Temple and Schur bounds for Ni₄ as a cubane

All 4 sites are Ni²⁺ (s = 1). H = Σ J Sᵢ·Sⱼ over 6 bonds (model values, cm⁻¹):
J = 20 on 1–3, 1–4, 2–4
J = 12 on 2–3
J = 10 on 3–4
J = 9 on 1–2
Bound E(S), the lowest energy of total spin S, and find the ground state's spin.

Bounds are rounded outwards (lower ones down, upper ones up), and the squared elements w and the terms of Schur's sum are rounded up. Errors and differences come from the printed numbers.

With S(…) summing spins, H is H₀ = 9 S₁·S₂ + 10 S₃·S₄ + 20 S(1,2)·S(3,4) plus V = −8 S₂·S₃. If S(1,2) and S(3,4) have spins a and b, H₀ has Kambe's levels ε = −5.5 a(a+1) − 5 b(b+1) + 10 S(S+1) − 38. Also −8 S₂·S₃ ≥ −8×1×1 = −8.

By Weyl, a sector's nth level is at least its nth ε − 8; ρ is this bound for n = 2. Its first Kambe state has ⟨H⟩ = η ≥ E, where each bond of V adds J × projection factors × the dot product of the groups it joins. V's squared elements w to other states follow from 6j symbols, and only nonzero ones are listed. Temple gives E ≥ η − Σw/(ρ − η) if η < ρ. The Schur complement gives E ≥ L if L < ρ and Σ w/(ε − 8 − L) ≤ η − L.

S = 0, 3 multiplets: (a, b) = (2, 2) at ε = −101, (1, 1) at −59, (0, 0) at −38.
  η = −101 − 8×(1/2)×(1/2)×(−6) = −89, and ρ = −67.
  To (1, 1) at −59: w = 8²×5/12 < 26.67
  Temple: E ≥ −89 − 26.67/22 ≥ −90.213.
  Schur: L = −90.152 works, as 26.67/23.152 ≤ 1.152 ≤ 1.152.

S = 1, 6 multiplets: (a, b) = (2, 2) at ε = −81, (2, 1) at −61, (1, 2) at −59, (1, 1) at −39, …
  η = −81 − 8×(1/2)×(1/2)×(−5) = −71, and ρ = −69.
  To (2, 1) at −61: w = 8²×3/16 = 12
  To (1, 2) at −59: w = 8²×3/16 = 12
  To (1, 1) at −39: w = 8²×5/16 = 20
  Temple: E ≥ −71 − 44/2 ≥ −93.000, worse than Weyl's −89.
  Schur: L = −75.14 works, as 12/6.14 + 12/8.14 + 20/28.14 ≤ 1.9544 + 1.4743 + 0.7108 = 4.1395 ≤ 4.14.

Diagonalization certifies −89.8043 ≤ E(0) ≤ −89.8042. Errors from that upper end, relative to η − E ≈ −89 + 89.8042 = 0.8042, with Schur and Ritz keeping the lowest Kambe states exactly:
  Weyl: ≥ −109 (2387%)
  Temple: ≥ −90.213 (51%)
  1 state: ≥ −90.152 (43%), ≤ −89 (100%)
  2 states: ≥ −89.8115 (0.91%), ≤ −89.767 (4.6%)

For other spins Weyl gives E(2) ≥ −49 from (2, 2), E(3) ≥ 11 from (2, 2), E(4) ≥ 91 from (2, 2). So S = 0 is lowest, by between −75.14 + 89.8042 = 14.6642 and −71 + 89.8043 = 18.8043 cm⁻¹.